Raising a lower bound with T1 and T2 operators, a few at a time: 8 electrons in 6 orbitals of dimethyl peroxide with its C1–O2–O3–C4 dihedral at 150°

Dimethyl peroxide (C₂H₆O₂, SMILES COOC, with its heavy atoms numbered from the left), turned about its O2–O3 bond so that the dihedral C1–O2–O3–C4 is 150° (from 113°). Bond lengths in Å: C1–O2 1.40; O2–O3 1.42. We keep 8 electrons in 6 localized RHF/6-31G orbitals, and freeze the other 26. Filled in the mean field: 1 = σ(C1–O2), 2 = σ(O2–O3), 3 = p(O2), 4 = p(O3). Empty: 5 = σ*(O2–O3), 6 = σ*(C1–O2).

Let a_p and b_p remove an up and a down electron from orbital p, and E_pq = a_p†a_q + b_p†b_q. Then H = Σ h_pq E_pq + ½ Σ (pq|rs) (E_pq E_rs − δ_qr E_ps) is defined by these rounded integrals, with h_pq = h_qp and (pq|rs) = (qp|rs) = (rs|pq). Any others are set to zero. That can drop small repulsion integrals. With that and the rounding, this H is only a model of the active space. Energies are in millihartree.
h11 = −4685, h22 = −4746, h33 = −4329, h44 = −3689, h55 = −4075, h66 = −3127, h12 = −297, h13 = −4, h14 = 35, h15 = −122, h16 = 747, h23 = −4, h24 = 8, h25 = −292, h26 = −61, h34 = −69, h35 = −6, h46 = 8, h56 = 6
(11|11) = 827, (11|22) = 510, (11|33) = 656, (11|44) = 305, (11|55) = 522, (11|66) = 686, (22|22) = 717, (22|33) = 564, (22|44) = 564, (22|55) = 696, (22|66) = 430, (33|33) = 790, (33|44) = 331, (33|55) = 579, (33|66) = 546, (44|44) = 790, (44|55) = 579, (44|66) = 271, (55|55) = 719, (55|66) = 443, (66|66) = 652
(12|12) = 32, (13|13) = 64, (15|15) = 30, (16|16) = 176, (23|23) = 29, (24|24) = 29, (25|25) = 226, (26|26) = 18, (35|35) = 27, (36|36) = 25, (45|45) = 27, (56|56) = 19
(11|12) = 14, (11|14) = 3, (11|15) = 11, (11|16) = −116, (11|24) = −7, (11|25) = 161, (11|26) = −20, (11|34) = −2, (11|45) = 2, (11|46) = 5, (11|56) = 10, (22|12) = 48, (22|14) = −4, (22|15) = 34, (22|16) = −120, (22|26) = 15, (22|34) = 5, (22|46) = −3, (22|56) = −2, (33|12) = 22, (33|13) = 2, (33|15) = 11, (33|16) = −180, (33|25) = 185, (33|26) = 12, (33|34) = −2, (33|35) = 2, (33|46) = 2, (33|56) = 24, (44|12) = 24, (44|14) = −3, (44|15) = 20, (44|16) = −39, (44|25) = −185, (44|26) = 18, (44|34) = −2, (44|45) = −2, (44|46) = −12, (44|56) = −14, (55|12) = 36, (55|14) = −3, (55|15) = 26, (55|16) = −135, (55|26) = 19, (55|46) = −4, (55|56) = 4, (66|12) = −4, (66|14) = 4, (66|16) = −28, (66|24) = −4, (66|25) = 126, (66|26) = −20, (66|34) = −2, (66|46) = 7, (66|56) = 14
(12|14) = −2, (12|15) = 29, (12|16) = −20, (12|24) = −3, (12|25) = 7, (12|26) = −12, (12|34) = 2, (12|56) = −19, (13|23) = 17, (13|24) = 6, (13|35) = 13, (13|36) = −33, (14|16) = 2, (15|16) = −8, (15|25) = 3, (15|26) = −15, (15|34) = 2, (15|56) = −20, (16|24) = −2, (16|25) = −72, (16|26) = −18, (16|34) = 2, (16|46) = 3, (16|56) = −10, (23|24) = 8, (23|35) = 26, (23|36) = −6, (23|45) = −3, (24|26) = 2, (24|35) = 3, (24|45) = −26, (24|46) = 2, (24|56) = 2, (25|26) = −4, (25|46) = 6, (25|56) = 18, (26|56) = 15, (35|36) = −4

E₀ is the lowest energy of this finite-basis H for 8 electrons with total spin 0. ⟨H⟩ is linear in the moments γ_pq = ⟨E_pq⟩ and Γ(pq|rs) = ⟨E_pq E_rs⟩ − δ_qr γ_ps, the spin-free one- and two-electron reduced density matrices (RDMs). As H is real, we can take the state to be real, with γ_pq = γ_qp and Γ(pq|rs) = Γ(rs|pq) = Γ(qp|sr). Minimizing ⟨H⟩ over all values of the moments that meet a chosen set of necessary conditions is a semidefinite program, and gives a lower bound (the variational 2-RDM method, or bootstrap).

Our operators are the excitations E_pq, the triplet excitations M_pq = √6 b_p†a_q, the singlet pairs S_pq = b_q a_p + b_p a_q, the triplet pairs T_pq = √6 a_q a_p, the hole pairs S† and T†, and c_p = √2 a_p and c†. The square roots only clear fractions. Averaging a state over all directions of its spin leaves γ and Γ unchanged, so we always do so, for trial states too. Then γ and Γ determine the averages of our operators' products, through ⟨a_p†a_q⟩ = γ_pq/2, ⟨a_p†b_r†b_s a_q⟩ = [2Γ(pq|rs) + Γ(ps|rq)]/6 and ⟨a_p†a_r†a_s a_q⟩ = [Γ(pq|rs) − Γ(ps|rq)]/6, and the same with a and b exchanged.

The N-representability conditions that we impose are:
- Sum rules, two for the number of electrons and one for the total spin: Σ γ_pp = 8, Σ_r Γ(pq|rr) = 7γ_pq and Σ_r Γ(pr|rq) = −2γ_pq.
- The square O†O has ⟨O†O⟩ ≥ 0 for every real combination O of the operators in a chosen basis, so that their moment matrix ⟨A†B⟩ is positive semidefinite. It has a block for each type of operator, and the constant 1 counts as type E. Complete blocks give the P (S, T), Q (S†, T†) and G (E, M) conditions.

For a cubic operator O, the three-body terms cancel in the anticommutator {O†, O} = O†O + OO†, which we take as its square. So ⟨{O†, O}⟩ ≥ 0 is one more condition on the same moments (Erdahl). Cubic operators in the basis get blocks of their own, with entries ⟨{A†, B}⟩. The blocks Ec and Ma hold the products E_pq c_r (spin 1/2) and M_pq a_r (spin 3/2), and if complete they give the T2 condition. Sc and Ta hold S_pq c_r (spin 1/2) and T_pq a_r (spin 3/2), and give T1. Not all are independent, as S_pq c_r + S_qr c_p + S_rp c_q = 0.

This H is small enough to diagonalize, so we do that first. To make a trial state, we take the main kets of the exact lowest state, and optimize and round their amplitudes. This trial state, which we don't normalize, gives an upper bound. In its kets, pq creates the singlet pair a_p†b_q† + a_q†b_p†, and pp creates a_p†b_p†.
ψ = 1000|11 22 33 44⟩ − 142|11 33 44 55⟩ − 81|22 33 44 66⟩ − 23|11 22 33 55⟩ − 22|11 22 44 55⟩ + 17|16 25 33 44⟩ − 15|11 22 44 66⟩ − 14|12 33 44 66⟩ + 13|33 44 55 66⟩ + 12|11 22 35 44⟩ − 12|12 33 44 56⟩ − 11|22 33 44 55⟩ − 9|12 33 44 55⟩ − 8|11 22 33 45⟩ − 8|11 33 44 66⟩ + 8|16 22 33 44⟩ − 7|11 22 34 55⟩ + 4|11 22 44 56⟩ + 4|11 26 33 44⟩ + 4|11 33 44 56⟩ + 3|11 22 33 46⟩ − 3|11 25 33 46⟩ + 3|14 22 33 66⟩ + 3|22 33 44 56⟩ − 2|11 23 44 55⟩ − 2|11 24 33 55⟩ + 2|11 44 55 66⟩ + 2|15 33 44 66⟩ − 2|16 22 33 55⟩ − 2|16 33 44 55⟩ + 2|22 33 55 66⟩ + 2|22 44 55 66⟩ − 2|25 33 44 66⟩ − 2|26 33 44 55⟩ + |11 22 33 56⟩ − |11 25 44 66⟩ − |11 26 44 55⟩ − |15 22 33 44⟩ + |16 22 44 55⟩ − |22 35 44 66⟩
Its energy is U ≈ −20417.863, and its correlation energy, counted from its first ket, is 56. The orbitals hold 1.98, 1.96, 2.00, 2.00, 0.05 and 0.02 electrons, each rounded separately. By the gap we mean U minus the lower bound, and by a gain or loss a rise or fall of the lower bound. We also use E₀ to judge our progress and decide when to stop.

We start with every linear and quadratic operator in the basis. The bound is then −20419.730.

At each step we look for single operators or small groups that would rule out the current minimizer, and shortlist them, mainly by cheap estimates that use ψ. We try each candidate by solving again, and keep the one that raises the bound most per operator. Those that we show or work through are picked afterwards: the winner, and a sample that favours large gains and violations. Choices are made before rounding, and ties or very near ties are broken arbitrarily. Gains, losses and computed bounds follow from the rounded gaps, so a very small gain or loss shows as zero. Moments, matrix entries, weights and other diagnostics are each rounded from unrounded values, so they can disagree in the last digits, or show as zero when small. Numbers are computed in floating point unless they are called proved. Proved bounds are rounded outwards, and the windows between them come from the printed numbers, as do percentages. By the minimizer we mean the optimal moments, taken near their analytic centre if they aren't unique.

The dual solution is a certificate: it writes ⟨H⟩ as the bound plus nonnegative terms, such as weighted squares. A term's slack is its value in ψ, so the slacks add up to the gap and show where the bound, or ψ, falls short. In a tight certificate, an operator's square can therefore have a large weight only if the operator nearly annihilates ψ. A certificate's split into squares isn't unique, so squares that we quote in different places can come from different splits.

Step 1. The gap is 1.867. We try 13 candidates, and show 6.
Slack in each block or other part of the certificate, leaving out any that rounds to zero: E 0.98, M 0.23, S 0.09, S† 0.23, T† 0.34.
Gains from some candidates: E51c6 → 0.015; E51c6, E62c6 and E66c2 → 0.127; M11a2, M51a6 and M52a5 → 0.240; M21a6 and M65a6 → 0.076; S15c6 → 0.012; S26c1 → 0.001.
A larger group can help where its members can't. So when progress is slow, we may also add many of a block's operators at once, and repeatedly drop those that the certificate needs least. Of the groups along the way that are small enough for one step (never over 14) and keep over 15% of the gain that the pruning starts with, we take the one that gains most per operator. Blocks that are hardly violated or lack fewer than four operators are left out. A dash means that the operators added gain too little to be worth pruning, or that pruning left no such group. In blocks Ec, Ma and Sc the pruning starts from only 64 of the missing operators.
block | lowest eigenvalue if complete | missing operators | gain from all | group left by pruning | its gain | per operator
Ec | −0.013 | 216 | 1.814 | E11c5, E15c1, E26c1 | 0.196 | 0.065
Ma | −0.011 | 90 | 1.573 | M11a6, M12a6, M21a6, M22a5, M51a2, M61a2, M61a6, M65a6 | 0.702 | 0.088
Sc | −0.012 | 90 | 0.942 | S11c2, S15c6, S22c1, S26c1, S33c1, S33c2, S34c2, S44c2, S55c2, S55c6, S56c1, S66c1, S66c2 | 0.518 | 0.040
We keep M11a6, M12a6, M21a6, M22a5, M51a2, M61a2, M61a6 and M65a6.

Step 2. The gap is 1.165. We try 31 candidates, and show 5.
Slack by part: E 0.59, M 0.08, S 0.08, S† 0.20, T† 0.16, Ma 0.06.
Gains from some candidates: M21a5 and M52a6 → 0.076; M22a6 → 0.035; M51a6 → 0.017; M51a6, M52a5 and M61a5 → 0.123; M52a5 → 0.046.
We again add many operators at once and prune them. In blocks Ec, Ma and Sc the pruning starts from only 64 of the missing operators.
block | lowest eigenvalue if complete | missing operators | gain from all | group left by pruning | its gain | per operator
Ec | −0.0080 | 216 | 1.112 | – | – | –
Ma | −0.0087 | 82 | 0.871 | M11a5, M12a5, M13a6, M15a6, M21a5, M23a5, M31a6, M32a5, M32a6, M52a3 | 0.190 | 0.019
Sc | −0.0091 | 90 | 0.435 | S11c2, S11c6, S22c1, S33c1, S33c6, S44c1, S55c1, S56c2, S66c1 | 0.111 | 0.012
We keep M52a5, which takes two electrons from σ(O2–O3) and σ*(O2–O3) and puts one into σ*(O2–O3).

If a square averages to −v at the minimizer, forcing it up to zero should raise the bound by about kv²/2, where k is its stiffness. A new operator often gains more than that, since it allows other squares too. One extra solve gives the stiffness of every square: 1/k = gᵀ(∇²Φ)⁻¹g, where g is the gradient of that average with respect to the independent moments, and Φ = −μ Σ log det is the interior-point solver's barrier, summed over the blocks and scalar inequalities, at the central path's point with μ = gap/200.

Step 3. The gap is 1.119. We try 32 candidates, and show 8.
(a) The minimizer has Γ(55|66) = 0.009 (0.003 in ψ). For A = M51a6, B = M65a6 and C = M61a5,
⟨{A†, A}⟩ = 3γ55 − 2Γ(11|55) + Γ(11|66) − Γ(15|51) − Γ(16|61) − 2Γ(55|66) − Γ(56|65) = 0.0011
⟨{A†, B}⟩ = −3Γ(15|65) = −0.0028, ⟨{B†, B}⟩ = 3γ66 − Γ(55|66) − 2Γ(56|65) − 3Γ(66|66) = 0.004
⟨{A†, C}⟩ = −3Γ(56|56) = −0.017, ⟨{B†, C}⟩ = Γ(15|56) − Γ(16|55) + 3Γ(16|66) = −0.008, ⟨{C†, C}⟩ = 3γ66 + Γ(11|55) − 2Γ(11|66) − Γ(15|51) − Γ(16|61) − 2Γ(55|66) − Γ(56|65) = 0.16
So O = A + 0.6B + 0.1C has ⟨{O†, O}⟩ = −0.0036, against 0.0042 in ψ.
Adding M51a6 and M61a5 would give the enlarged matrix the lowest eigenvalue −0.0043, whose eigenvector's square has stiffness 7000, which suggests a gain of 0.065. They gain 0.077, and separately they gain 0.017 and 0.001.
(b) The minimizer has Γ(55|66) = 0.009 (0.003 in ψ) and Γ(15|65) = 0.0009 (−0.0002 in ψ; coefficient −40 in ⟨H⟩, counting every term with this moment). For A = M51a6, B = M65a6, C = M11a5 and D = M12a6,
⟨{A†, A}⟩ = 3γ55 − 2Γ(11|55) + Γ(11|66) − Γ(15|51) − Γ(16|61) − 2Γ(55|66) − Γ(56|65) = 0.0011
⟨{A†, B}⟩ = −3Γ(15|65) = −0.0028, ⟨{B†, B}⟩ = 3γ66 − Γ(55|66) − 2Γ(56|65) − 3Γ(66|66) = 0.0040
⟨{A†, C}⟩ = −3Γ(15|65) = −0.0028, ⟨{B†, C}⟩ = Γ(11|66) + 2Γ(16|61) = 0.0060, ⟨{C†, C}⟩ = 3γ11 − 3Γ(11|11) − Γ(11|55) − 2Γ(15|51) = 0.012
⟨{A†, D}⟩ = −3Γ(12|15) = −0.0001, ⟨{B†, D}⟩ = −Γ(12|56) − 2Γ(16|52) = 0.023, ⟨{C†, D}⟩ = Γ(12|56) − Γ(16|52) = 0.040, ⟨{D†, D}⟩ = 3γ11 − 2Γ(11|22) − 2Γ(11|66) − Γ(12|21) − Γ(16|61) + Γ(22|66) − Γ(26|62) = 0.158
So O = A + 0.8B + 0.5C − 0.2D has ⟨{O†, O}⟩ = −0.0048, against 0.0078 in ψ.
Adding M11a5 and M51a6 would give eigenvalue −0.0036 and stiffness 3500, so we expect 0.023. They gain 0.026, and separately they gain 0.012 and 0.017.
Gains from other candidates: M21a5 → 0.032; M22a6 → 0.033; M44a5 → 0.005; M51a5 → 0.006; M51a6 → 0.017; M55a6 → 0.017.
We keep M51a6 and M61a5. The new certificate has M61a5 in the square of M51a6 + 0.48 M52a5 + 0.22 M65a6 + 0.15 M61a5 + …, with weight 36, and its cross terms with M61a5 supply −11 of the coefficient −38 of Γ(12|56) in ⟨H⟩.

Step 4. The gap is 1.042. We try 29 candidates, and show 9.
(a) The minimizer has Γ(22|66) = 0.0316 (0.0301 in ψ). For A = M11a6, B = M21a6, C = M22a6 and D = M12a6,
⟨{A†, A}⟩ = 3γ11 − 3Γ(11|11) − Γ(11|66) − 2Γ(16|61) = 0.00400
⟨{A†, B}⟩ = 3γ12 − 3Γ(11|12) − 2Γ(12|66) − Γ(16|62) = −0.00032, ⟨{B†, B}⟩ = 3γ22 − 2Γ(11|22) + Γ(11|66) − Γ(12|21) − Γ(16|61) − 2Γ(22|66) − Γ(26|62) = 0.00196
⟨{A†, C}⟩ = −Γ(11|22) − 2Γ(12|21) = −0.00667, ⟨{B†, C}⟩ = −3Γ(12|22) + Γ(12|66) − Γ(16|62) = −0.00099, ⟨{C†, C}⟩ = 3γ22 − 3Γ(22|22) − Γ(22|66) − 2Γ(26|62) = 0.0128
⟨{A†, D}⟩ = −3Γ(11|12) + Γ(12|66) − Γ(16|62) = −0.0007, ⟨{B†, D}⟩ = −3Γ(12|12) = −0.0136, ⟨{C†, D}⟩ = 3γ12 − 3Γ(12|22) − 2Γ(12|66) − Γ(16|62) = −0.0006, ⟨{D†, D}⟩ = 3γ11 − 2Γ(11|22) − 2Γ(11|66) − Γ(12|21) − Γ(16|61) + Γ(22|66) − Γ(26|62) = 0.158
So O = A + 0.9B + 0.6C + 0.1D has ⟨{O†, O}⟩ = −0.00053, against 0.00082 in ψ.
Adding M22a6 would give eigenvalue −0.0012 and stiffness 36000, so we expect 0.026. It gains 0.037.
(b) The minimizer has Γ(12|51) = −0.0025 (−0.0007 in ψ; coefficient 58 in ⟨H⟩). For A = M11a2, B = M22a5 and C = M61a5,
⟨{A†, A}⟩ = 3γ11 − 3Γ(11|11) − Γ(11|22) − 2Γ(12|21) = 0.0033
⟨{A†, B}⟩ = Γ(11|25) + 2Γ(12|51) = −0.0019, ⟨{B†, B}⟩ = 3γ22 − 3Γ(22|22) − Γ(22|55) − 2Γ(25|52) = 0.0045
⟨{A†, C}⟩ = −Γ(12|56) − 2Γ(16|52) = 0.0226, ⟨{B†, C}⟩ = −2Γ(12|26) − Γ(16|22) = 0.0013, ⟨{C†, C}⟩ = 3γ66 + Γ(11|55) − 2Γ(11|66) − Γ(15|51) − Γ(16|61) − 2Γ(55|66) − Γ(56|65) = 0.162
So O = A + 0.4B − 0.14C has ⟨{O†, O}⟩ = −0.00080, against 0.00081 in ψ.
Adding M11a2 would give eigenvalue −0.0013 and stiffness 14000, so we expect 0.012. It gains 0.019.
Gains from other candidates: M21a2 → 0.021; M21a5 → 0.031; M24a5 → 0.030; M24a6 → 0.020; M31a3 → 0.006; M32a3 → 0.012; M52a4 → 0.034.
We keep M22a6, which takes two electrons from σ(O2–O3) and σ*(C1–O2) and puts one into σ(O2–O3). The new certificate has M22a6 in the square of M21a6 + 0.79 M11a6 + 0.7 M22a5 + 0.54 M22a6 + 0.19 M12a6 + …, with weight 26, and its cross terms with M22a6 supply −34 of the coefficient −36 of Γ(16|62) in ⟨H⟩.

Step 5. The gap is 1.005. We try 29 candidates, and show 8.
The minimizer has γ46 = 0.010 (0.006 in ψ; coefficient 16 in ⟨H⟩) and Γ(14|61) = −0.010 (−0.006 in ψ; coefficient 4 in ⟨H⟩). For A = M41a6, B = M65a6, C = M61a6 and D = M12a6,
⟨{A†, A}⟩ = 3γ44 − 2Γ(11|44) + Γ(11|66) − Γ(14|41) − Γ(16|61) − 2Γ(44|66) − Γ(46|64) = 0.00102
⟨{A†, B}⟩ = −Γ(14|65) − 2Γ(15|64) = 0.00089, ⟨{B†, B}⟩ = 3γ66 − Γ(55|66) − 2Γ(56|65) − 3Γ(66|66) = 0.0046
⟨{A†, C}⟩ = 3γ46 − 2Γ(11|46) − Γ(14|61) − 3Γ(46|66) = 0.00177, ⟨{B†, C}⟩ = −Γ(15|66) − 2Γ(16|65) = −0.0012, ⟨{C†, C}⟩ = 3γ66 − Γ(11|66) − 2Γ(16|61) − 3Γ(66|66) = 0.0032
⟨{A†, D}⟩ = −3Γ(12|14) = 0.0002, ⟨{B†, D}⟩ = −Γ(12|56) − 2Γ(16|52) = 0.0233, ⟨{C†, D}⟩ = −3Γ(12|16) = −0.0034, ⟨{D†, D}⟩ = 3γ11 − 2Γ(11|22) − 2Γ(11|66) − Γ(12|21) − Γ(16|61) + Γ(22|66) − Γ(26|62) = 0.157
So O = A − 0.7B − 0.6C + 0.1D has ⟨{O†, O}⟩ = −0.0012, against 0.0026 in ψ.
Adding M41a6 would give eigenvalue −0.0010 and stiffness 6500, so we expect 0.003. It gains 0.005.
Other candidates:
add | lowest eigenvector of the enlarged matrix | eigenvalue −v | eigenvector's square in ψ | k | kv²/2 | gain
M11a2 | 0.8 M11a2 + 0.6 M22a5 + 0.2 M22a6 + 0.2 M51a6 + … | −0.00091 | 0.00046 | 18000 | 0.007 | 0.013
M11a5 | 0.8 M11a5 + 0.4 M65a6 − 0.3 M22a6 − 0.2 M52a5 + … | −0.0016 | 0.00055 | 15000 | 0.019 | 0.043
M15a6 | 0.8 M51a6 + 0.4 M65a6 + 0.3 M52a5 − 0.012 M15a6 + … | −0.00063 | 0.0017 | 110000 | 0.022 | 0.024
M21a5 | 0.8 M22a6 − 0.4 M21a6 − 0.3 M21a5 − 0.3 M61a6 + … | −0.0013 | 0.00035 | 14000 | 0.012 | 0.015
M42a4 | 0.6 M51a6 − 0.5 M11a6 + 0.5 M52a5 + 0.2 M42a4 + … | −0.00014 | 0.0010 | 330000 | 0.003 | 0.012
M42a5 | 0.6 M52a5 − 0.4 M65a6 + 0.4 M42a5 + 0.4 M51a6 + … | −0.00080 | 0.0010 | 14000 | 0.004 | 0.014
M44a6 | 0.6 M11a6 − 0.5 M65a6 + 0.4 M44a6 − 0.3 M61a6 + … | −0.00047 | 0.00026 | 40000 | 0.004 | 0.011
We keep M11a5, which takes two electrons from σ(C1–O2) and σ*(O2–O3) and puts one into σ(C1–O2). The new certificate has M11a5 in the square of M11a5 + 0.94 M65a6 − 0.78 M22a6 − 0.33 M12a6 + …, with weight 23, and its cross terms with M11a5 supply −15 of the coefficient −38 of Γ(12|56) in ⟨H⟩.

Step 6. The gap is 0.962. We try 30 candidates, and show 10.
Terms with most slack, taking at most one from each block: the square of E25 + 0.54 E11 + 0.48 E33 − 2.31 + … with weight 385 has 0.30; the square of M51a6 + 0.54 M52a5 + 0.48 M65a6 − 0.41 M21a6 + … with weight 21 has 0.07.
(a) The minimizer has Γ(22|26) = 0.0111 (0.0080 in ψ; coefficient 30 in ⟨H⟩) and Γ(15|22) = −0.015 (−0.004 in ψ; coefficient 68 in ⟨H⟩). For A = M21a6, B = M21a2, C = M22a5 and D = M12a6,
⟨{A†, A}⟩ = 3γ22 − 2Γ(11|22) + Γ(11|66) − Γ(12|21) − Γ(16|61) − 2Γ(22|66) − Γ(26|62) = 0.00172
⟨{A†, B}⟩ = Γ(11|26) − Γ(12|61) − 3Γ(22|26) = −0.00204, ⟨{B†, B}⟩ = 3γ22 − Γ(11|22) − 2Γ(12|21) − 3Γ(22|22) = 0.0037
⟨{A†, C}⟩ = Γ(12|65) − Γ(15|62) = 0.0004, ⟨{B†, C}⟩ = 2Γ(12|25) + Γ(15|22) = −0.0014, ⟨{C†, C}⟩ = 3γ22 − 3Γ(22|22) − Γ(22|55) − 2Γ(25|52) = 0.0043
⟨{A†, D}⟩ = −3Γ(12|12) = −0.0141, ⟨{B†, D}⟩ = 3Γ(12|16) = 0.0037, ⟨{C†, D}⟩ = −2Γ(12|56) − Γ(16|52) = −0.016, ⟨{D†, D}⟩ = 3γ11 − 2Γ(11|22) − 2Γ(11|66) − Γ(12|21) − Γ(16|61) + Γ(22|66) − Γ(26|62) = 0.158
So O = A + 0.5B + 0.4C + 0.1D has ⟨{O†, O}⟩ = −0.0011, against 0.00065 in ψ.
Adding M21a2 would give eigenvalue −0.0013 and stiffness 13000, so we expect 0.011. It gains 0.031.
(b) The minimizer has Γ(15|51) = −0.0458 (−0.0443 in ψ; coefficient 30 in ⟨H⟩) and Γ(55|55) = 0.0439 (0.0422 in ψ). For A = M11a6, B = M55a6 and C = M61a2,
⟨{A†, A}⟩ = 3γ11 − 3Γ(11|11) − Γ(11|66) − 2Γ(16|61) = 0.00399
⟨{A†, B}⟩ = −Γ(11|55) − 2Γ(15|51) = 0.00357, ⟨{B†, B}⟩ = 3γ55 − 3Γ(55|55) − Γ(55|66) − 2Γ(56|65) = 0.00438
⟨{A†, C}⟩ = −3Γ(16|26) = −0.089, ⟨{B†, C}⟩ = 0, ⟨{C†, C}⟩ = 3γ66 + Γ(11|22) − 2Γ(11|66) − Γ(12|21) − Γ(16|61) − 2Γ(22|66) − Γ(26|62) = 5.82
So O = A − 0.8B + 0.015C has ⟨{O†, O}⟩ = −0.00028, against 0.0015 in ψ.
Adding M55a6 would give eigenvalue −0.0015 and stiffness 12000, so we expect 0.014. It gains 0.042.
Gains from other candidates: M11a2 → 0.056; M12a5 → 0.019; M15a6 → 0.035; M21a4, M41a2 and M54a6 → 0.036; M21a5 → 0.008; M24a6 → 0.033; M51a4 → 0.019; M52a3 → 0.014.
We keep M11a2, which takes two electrons from σ(C1–O2) and σ(O2–O3) and puts one into σ(C1–O2).

Step 7. The gap is 0.906. We try 29 candidates, and show 8.
add | eigenvector | −v | in ψ | k | kv²/2 | gain
M15a6 | 0.5 M51a6 + 0.5 M11a5 − 0.5 M11a2 − 0.014 M15a6 + … | −0.00064 | 0.00067 | 120000 | 0.025 | 0.032
M21a2 | 0.6 M21a6 + 0.5 M21a2 + 0.3 M51a6 + 0.3 M22a5 + … | −0.0010 | 0.00044 | 15000 | 0.008 | 0.024
M24a5 | 0.5 M51a6 + 0.5 M52a5 − 0.3 M22a6 − 0.06 M24a5 + … | −0.00037 | 0.0010 | 140000 | 0.010 | 0.023
M24a6 | 0.6 M21a6 + 0.5 M65a6 + 0.4 M11a5 − 0.3 M24a6 + … | −0.00079 | 0.00085 | 42000 | 0.013 | 0.028
M41a5 | 0.6 M11a5 + 0.5 M11a6 + 0.4 M11a2 + 0.09 M41a5 + … | −0.00039 | 0.00059 | 140000 | 0.011 | 0.029
M42a6 | 0.5 M65a6 + 0.5 M21a6 − 0.5 M22a6 + 0.06 M42a6 + … | −0.00042 | 0.00058 | 130000 | 0.011 | 0.025
M55a6 | 0.6 M65a6 + 0.5 M55a6 − 0.4 M11a6 + 0.3 M61a6 + … | −0.00087 | 0.00055 | 19000 | 0.007 | 0.022
M62a6 | 0.7 M51a6 − 0.4 M62a6 − 0.4 M22a6 − 0.2 M22a5 + … | −0.00054 | 0.0013 | 25000 | 0.004 | 0.009
We keep M15a6, which takes two electrons from σ*(O2–O3) and σ*(C1–O2) and puts one into σ(C1–O2).

Step 8. The gap is 0.874. We try 29 candidates, and show 11.
(a) The minimizer has Γ(22|66) = 0.0323 (0.0301 in ψ) and Γ(14|22) = −0.0029 (−0.0008 in ψ; coefficient −8 in ⟨H⟩). For A = M21a6, B = M65a6, C = M22a5 and D = M24a6,
⟨{A†, A}⟩ = 3γ22 − 2Γ(11|22) + Γ(11|66) − Γ(12|21) − Γ(16|61) − 2Γ(22|66) − Γ(26|62) = 0.00164
⟨{A†, B}⟩ = −Γ(12|65) − 2Γ(15|62) = −0.00203, ⟨{B†, B}⟩ = 3γ66 − Γ(55|66) − 2Γ(56|65) − 3Γ(66|66) = 0.00459
⟨{A†, C}⟩ = Γ(12|65) − Γ(15|62) = 0.00050, ⟨{B†, C}⟩ = Γ(22|66) + 2Γ(26|62) = −0.00266, ⟨{C†, C}⟩ = 3γ22 − 3Γ(22|22) − Γ(22|55) − 2Γ(25|52) = 0.0042
⟨{A†, D}⟩ = −Γ(12|24) − 2Γ(14|22) + Γ(14|66) − Γ(16|64) = 0.00245, ⟨{B†, D}⟩ = −Γ(24|56) − 2Γ(26|54) = 0.00145, ⟨{C†, D}⟩ = Γ(24|56) − Γ(26|54) = 0.0004, ⟨{D†, D}⟩ = 3γ22 − 2Γ(22|44) − 2Γ(22|66) − Γ(24|42) − Γ(26|62) + Γ(44|66) − Γ(46|64) = 0.0114
So O = A + 0.7B + 0.3C − 0.3D has ⟨{O†, O}⟩ = −0.00052, against 0.0010 in ψ.
Adding M24a6 would give eigenvalue −0.00080 and stiffness 44000, so we expect 0.014. It gains 0.035.
(b) The minimizer has Γ(22|26) = 0.0110 (0.0080 in ψ; coefficient 30 in ⟨H⟩) and Γ(22|66) = 0.0323 (0.0301 in ψ). For A = M21a6, B = M21a2 and C = M65a6,
⟨{A†, A}⟩ = 3γ22 − 2Γ(11|22) + Γ(11|66) − Γ(12|21) − Γ(16|61) − 2Γ(22|66) − Γ(26|62) = 0.00164
⟨{A†, B}⟩ = Γ(11|26) − Γ(12|61) − 3Γ(22|26) = −0.00183, ⟨{B†, B}⟩ = 3γ22 − Γ(11|22) − 2Γ(12|21) − 3Γ(22|22) = 0.00363
⟨{A†, C}⟩ = −Γ(12|65) − 2Γ(15|62) = −0.00203, ⟨{B†, C}⟩ = 0, ⟨{C†, C}⟩ = 3γ66 − Γ(55|66) − 2Γ(56|65) − 3Γ(66|66) = 0.0046
So O = A + 0.5B + 0.4C has ⟨{O†, O}⟩ = −0.00017, against 0.00078 in ψ.
Adding M21a2 would give eigenvalue −0.0011 and stiffness 18000, so we expect 0.011. It gains 0.033.
Gains from other candidates: M12a4 → 0.033; M14a5 → 0.018; M24a5 → 0.027; M25a6 → 0.023; M41a5 → 0.032; M42a6 → 0.034; M52a4 → 0.029; M52a6 → 0.023; M55a6 → 0.029.
We keep M24a6, which takes two electrons from p(O3) and σ*(C1–O2) and puts one into σ(O2–O3). Since M24a6 takes an electron from the nearly empty σ*(C1–O2), and its adjoint puts an electron into the nearly full p(O3), both nearly annihilate ψ, and its square averages to only 0.011 there. The new certificate has M24a6 in the square of M65a6 + 0.88 M11a5 + 0.75 M21a6 − 0.22 M24a6 + …, with weight 32.

Step 9. The gap is 0.839. We try 26 candidates, and show 7.
Slack by part: E 0.43, M 0.07, S 0.03, S† 0.10, T† 0.08, Ma 0.13.
Gains from some candidates: M12a5 → 0.010; M21a2 → 0.032; M32a5 → 0.006; M41a5 → 0.028; M42a4 → 0.024; M55a6 → 0.027; M62a6 → 0.028.
We again add many operators at once and prune them. In blocks Ec, Ma and Sc the pruning starts from only 64 of the missing operators.
block | lowest eigenvalue if complete | missing operators | gain from all | group left by pruning | its gain | per operator
Ec | −0.0051 | 216 | 0.786 | – | – | –
Ma | −0.0047 | 74 | 0.545 | M21a5, M25a6, M52a4, M52a6, M55a6 | 0.161 | 0.032
Sc | −0.0045 | 90 | 0.249 | S11c2, S11c6, S22c1, S33c1, S33c2, S33c6, S34c2, S44c2, S55c2, S66c1 | 0.084 | 0.0084
We keep M21a5, M25a6, M52a4, M52a6 and M55a6.

Step 10. The gap is 0.678. We try 29 candidates, and show 8.
add | eigenvector | −v | in ψ | k | kv²/2 | gain
M12a5, M23a5, M32a5 | 0.7 M11a2 + 0.4 M32a5 + 0.4 M52a5 − 0.3 M12a5 + … | −0.00086 | 0.00065 | 8500 | 0.003 | 0.017
M21a4 | 0.6 M51a6 + 0.4 M11a6 + 0.4 M11a2 + 0.04 M21a4 + … | −0.00022 | 0.00071 | 140000 | 0.003 | 0.008
M23a5, M32a5 | 0.8 M11a2 + 0.5 M32a5 + 0.3 M52a5 + 0.1 M11a6 + … | −0.00067 | 0.00072 | 8300 | 0.002 | 0.011
M35a6 | 0.7 M55a6 − 0.4 M11a6 − 0.4 M22a6 − 0.012 M35a6 + … | −0.00041 | 0.00050 | 86000 | 0.007 | 0.022
M41a5 | 0.7 M11a5 + 0.5 M11a6 + 0.3 M11a2 + 0.1 M41a5 + … | −0.00062 | 0.00053 | 87000 | 0.017 | 0.038
M42a6 | 0.6 M22a6 − 0.5 M11a5 − 0.4 M65a6 − 0.06 M42a6 + … | −0.00031 | 0.00062 | 190000 | 0.009 | 0.026
M62a4 | 0.7 M11a5 + 0.5 M65a6 − 0.4 M11a2 + 0.004 M62a4 + … | −0.000066 | 0.00031 | 700000 | 0.002 | 0.004
M62a5 | 0.6 M22a6 − 0.4 M62a5 + 0.3 M22a5 − 0.3 M55a6 + … | −0.0011 | 0.0014 | 9700 | 0.006 | 0.021
We keep M41a5, which takes two electrons from σ(C1–O2) and σ*(O2–O3) and puts one into p(O3). Since M41a5 puts an electron into the nearly full p(O3), and its adjoint puts an electron into the nearly full σ(C1–O2), both nearly annihilate ψ, and its square averages to only 0.048 there.

Step 11. The gap is 0.640. We try 24 candidates, and show 10.
add | eigenvector | −v | in ψ | k | kv²/2 | gain
M12a4 | 0.9 M11a2 − 0.2 M11a5 − 0.2 M61a6 − 0.1 M12a4 + … | −0.00043 | 0.00037 | 210000 | 0.019 | 0.026
M14a5 | 0.7 M11a5 + 0.5 M65a6 + 0.2 M22a5 + 0.2 M14a5 + … | −0.00017 | 0.00026 | 130000 | 0.002 | 0.005
M14a6 | 0.8 M11a6 + 0.3 M22a6 − 0.3 M55a6 + 0.08 M14a6 + … | −0.00020 | 0.00045 | 340000 | 0.007 | 0.014
M23a5 | 0.5 M52a5 + 0.5 M11a2 + 0.5 M51a6 + 0.07 M23a5 + … | −0.00026 | 0.00055 | 160000 | 0.005 | 0.008
M32a3 | 0.5 M51a6 + 0.4 M11a2 + 0.4 M52a5 + 0.4 M32a3 + … | −0.00023 | 0.00055 | 150000 | 0.004 | 0.008
M35a6 | 0.7 M55a6 − 0.5 M11a6 − 0.4 M22a6 − 0.012 M35a6 + … | −0.00046 | 0.00048 | 87000 | 0.009 | 0.028
M41a6 | 0.5 M41a6 + 0.4 M11a6 − 0.4 M22a6 − 0.3 M61a6 + … | −0.00081 | 0.00066 | 12000 | 0.004 | 0.008
M61a4 | 0.8 M11a6 − 0.3 M51a6 − 0.3 M55a6 − 0.007 M61a4 + … | −0.00020 | 0.00038 | 450000 | 0.009 | 0.016
M62a5 | 0.6 M22a6 − 0.4 M62a5 + 0.3 M22a5 + 0.3 M51a6 + … | −0.0011 | 0.0014 | 9900 | 0.006 | 0.021
M62a6 | 0.6 M11a2 − 0.5 M51a6 + 0.3 M22a6 + 0.3 M62a6 + … | −0.00025 | 0.00043 | 130000 | 0.004 | 0.010
We keep M35a6, which takes two electrons from σ*(O2–O3) and σ*(C1–O2) and puts one into p(O2).

Step 12. The gap is 0.612. We try 29 candidates, and show 7.
Slack by part: E 0.24, M 0.04, S 0.03, S† 0.09, T† 0.08, Ma 0.13.
Terms with most slack: the square of E25 − 0.79 E16 + 0.63 E33 − 2.91 + … with weight 202 has 0.17; the square of M11a5 − 0.89 M22a6 − 0.59 M51a6 + 0.36 M65a6 + … with weight 47 has 0.05.
add | eigenvector | −v | in ψ | k | kv²/2 | gain
M12a4 | 0.9 M11a2 − 0.3 M11a5 − 0.2 M61a6 − 0.1 M12a4 + … | −0.00047 | 0.00040 | 180000 | 0.020 | 0.026
M12a5 | 0.7 M11a2 − 0.4 M11a6 − 0.3 M12a5 + 0.3 M55a6 + … | −0.00016 | 0.00023 | 89000 | 0.001 | 0.005
M21a2 | 0.6 M21a2 + 0.4 M11a2 + 0.3 M11a6 + 0.3 M51a6 + … | −0.00033 | 0.00026 | 77000 | 0.004 | 0.012
M41a6 | 0.6 M41a6 + 0.4 M11a6 + 0.3 M11a2 − 0.3 M61a6 + … | −0.0011 | 0.00071 | 8700 | 0.005 | 0.009
M42a5 | 0.5 M22a5 + 0.5 M22a6 − 0.4 M11a2 − 0.3 M42a5 + … | −0.00022 | 0.00026 | 25000 | 0.001 | 0.003
M61a4 | 0.8 M11a6 − 0.3 M55a6 − 0.3 M51a6 − 0.007 M61a4 + … | −0.00021 | 0.00037 | 420000 | 0.009 | 0.016
M62a5 | 0.5 M22a6 − 0.4 M62a5 − 0.3 M55a6 + 0.3 M22a5 + … | −0.0011 | 0.0013 | 9700 | 0.006 | 0.021
We keep M12a4, which takes two electrons from σ(O2–O3) and p(O3) and puts one into σ(C1–O2). The new certificate has M12a4 in the square of M11a2 − 0.41 M11a5 − 0.3 M65a6 − 0.09 M12a4 + 0.08 M12a6 + …, with weight 73, and its cross terms with M12a4 supply 2.2 of the coefficient 10 of Γ(11|46) in ⟨H⟩.

Step 13. The gap is 0.586. We try 25 candidates, and show 6.
Gains from some candidates: M31a3 → 0.005; M41a2 → 0.005; M41a6 → 0.007; M45a6 → 0.019; M61a4 → 0.009; M62a5 → 0.022.
We again add many operators at once and prune them. In blocks Ec, Ma and Sc the pruning starts from only 64 of the missing operators.
block | lowest eigenvalue if complete | missing operators | gain from all | group left by pruning | its gain | per operator
Ec | −0.0038 | 216 | 0.533 | – | – | –
Ma | −0.0032 | 66 | 0.292 | M12a5, M41a6, M45a6, M61a4 | 0.045 | 0.011
Sc | −0.0037 | 90 | 0.127 | S11c2, S11c6, S22c1, S26c5, S33c1, S33c2, S33c6, S34c2, S44c2, S55c2, S66c1 | 0.039 | 0.0035
We keep M62a5, which takes two electrons from σ(O2–O3) and σ*(O2–O3) and puts one into σ*(C1–O2).

In tables, O combines the new operators, and perhaps some already in the basis, so that its square has a negative average at the minimizer.

Steps 14 to 32, showing only what we keep:
step | gap | add | O | ⟨{O†, O}⟩ | in ψ | gain
14 | 0.564 | M45a6 | (no short one found with round coefficients and a sizeable violation) | – | – | 0.017
15 | 0.547 | M32a3 | (no short one found with round coefficients and a sizeable violation) | – | – | 0.013
16 | 0.534 | M41a6 | (no short one found with round coefficients and a sizeable violation) | – | – | 0.011
17 | 0.523 | M42a6 | (no short one found with round coefficients and a sizeable violation) | – | – | 0.013
18 | 0.510 | M21a2 | (no short one found with round coefficients and a sizeable violation) | – | – | 0.009
19 | 0.501 | M42a4 | (no short one found with round coefficients and a sizeable violation) | – | – | 0.009
20 | 0.492 | M61a4 | (no short one found with round coefficients and a sizeable violation) | – | – | 0.009
21 | 0.483 | M62a4 | (no short one found with round coefficients and a sizeable violation) | – | – | 0.008
22 | 0.475 | M12a5 | (no short one found with round coefficients and a sizeable violation) | – | – | 0.007
23 | 0.468 | M14a6, M42a5 | (no short one found with round coefficients and a sizeable violation) | – | – | 0.013
24 | 0.455 | M14a5 | (no short one found with round coefficients and a sizeable violation) | – | – | 0.010
25 | 0.445 | M31a3 | (no short one found with round coefficients and a sizeable violation) | – | – | 0.012
26 | 0.433 | M23a4 | (no short one found with round coefficients and a sizeable violation) | – | – | 0.007
27 | 0.426 | M51a4 | (no short one found with round coefficients and a sizeable violation) | – | – | 0.006
28 | 0.420 | M64a6 | (no short one found with round coefficients and a sizeable violation) | – | – | 0.006
29 | 0.414 | M32a6 | (no short one found with round coefficients and a sizeable violation) | – | – | 0.006
30 | 0.408 | M21a4 | (no short one found with round coefficients and a sizeable violation) | – | – | 0.006
31 | 0.402 | M54a6 | (no short one found with round coefficients and a sizeable violation) | – | – | 0.006
32 | 0.396 | M41a2 | (no short one found with round coefficients and a sizeable violation) | – | – | 0.005

At steps 18, 22 and 30 we also tried adding many operators at once and pruning them, but got no better small group. With 45 operators added, the bound is −20418.254 and the gap is 0.391. We stop here to keep the program small.

To judge what completing one block would gain, we can add up kv²/2 over the negative eigenvectors that it would have at the last minimizer:
block | lowest eigenvalue | Σ kv²/2 | gain
Ec | −0.0028 | 0.52 | 0.339
Ma | −0.0019 | 0.083 | 0.097
Sc | −0.0024 | 0.083 | 0.065
Ta | 0.0008 | 0 | 0.000
Completing every cubic block would leave a gap of 0.051.

Call an orbital full if it holds over 1.5 electrons in ψ, empty if under 0.5, and otherwise half-full. This is what the bound loses when a whole class of operators is taken out of the basis, leaving aside the constant and any linear operators:
block | takes electrons from | puts them into | operators | loss
Ma | full, full | full | 9 | 0.096
Ma | empty, full | full | 16 | 0.671
Ma | empty, empty | full | 4 | 0.127
Ma | full, full | empty | 6 | 0.376
Ma | empty, full | empty | 8 | 0.398
Ma | empty, empty | empty | 2 | 0.126

A cheaper search takes the candidate with the highest score per operator at each step, without trying the others. Let −v be the lowest eigenvalue that the candidate's block would have at the minimizer, and s the average in ψ of that eigenvector's square. To offset the factors √6, we divide the violations in blocks Ma and Ta by 1.5 before comparing them. From the same start, each score picks up to 13 operators, and stops sooner if it finds no candidate that fits. These are its picks, and the gap after each:
By the violation v: E51c6 → 1.852; E15c6 → 1.823; S11c6, S25c1 and S33c6 → 1.749; S56c1 and S66c2 → 1.710; S15c2 → 1.695; E26c1 → 1.671; E62c6 and E66c2 → 1.590; S15c6 → 1.579; S55c2 → 1.562.
By the relative violation v/(v + s): S15c6 → 1.855; S26c5 → 1.847; S66c1 → 1.812; S55c2 → 1.795; S33c1 → 1.750; S11c2 → 1.687; S26c1 → 1.660; S55c1 → 1.629; S25c1 → 1.588; S16c5 → 1.573; S66c2 → 1.525; S46c1 → 1.517; S56c2 → 1.506.
By their product v²/(v + s): M21a6 and M65a6 → 1.791; M22a5 → 1.694; M12a6 → 1.529; M61a6 → 1.463; M21a2 → 1.446; M11a2 and M52a5 → 1.376; M51a6 → 1.322; M25a6, M51a5, M52a6 and M62a5 → 1.143.
By the estimate kv²/2, capped at gap × v/(v + s): M11a2, M51a6 and M52a5 → 1.627; M62a6 → 1.562; M61a5 → 1.497; M22a5 and M65a6 → 1.423; M15a6 → 1.351; M51a2 → 1.264; M11a5, M12a6 and M21a5 → 1.160; M61a2 → 1.117.
The search above, which also added many operators at once and pruned them, left 0.962 after 13 operators.

The sum-of-squares certificate for the conditions that we chose, rounded to rational numbers and verified in exact arithmetic, proves E₀ ≥ −20418.254. These are some of its main squares:
weight | operator | slack
275 | S22† + 0.38 S12† + 0.14 S55† + 0.07 S15† + … | 0.014
108 | M22a5 + 0.3 M52a5 + 0.3 M21a6 − 0.28 M11a2 + … | 0.018
86 | M11a5 − 0.52 M11a2 − 0.51 M22a6 + 0.36 M65a6 + … | 0.027
69 | M11a6 + 0.58 M22a6 − 0.38 M55a6 − 0.3 M61a6 + … | 0.012
49 | M11a2 − 0.76 M51a6 − 0.34 M22a6 + 0.31 M21a6 + … | 0.033
31 | M22a6 − 0.69 M55a6 − 0.53 M32a3 − 0.52 M51a6 + … | 0.019
To see why S22† and S55† go together, note that S22†|11 33 44 55⟩ = S55†|11 22 33 44⟩. These kets have amplitudes −142 and 1000 in ψ, so they cancel in S22† + 0.14 S55†. Its square averages to 0.00047 in ψ, against 0.079 for S22† alone.

With the trial state, we have proved −20418.254 ≤ E₀ ≤ −20417.862, a window of 0.392, or 0.70% of ψ's correlation energy. Our earlier diagonalization gave E₀ ≈ −20417.904, so the lower bound is off by 0.350 and the upper by 0.042.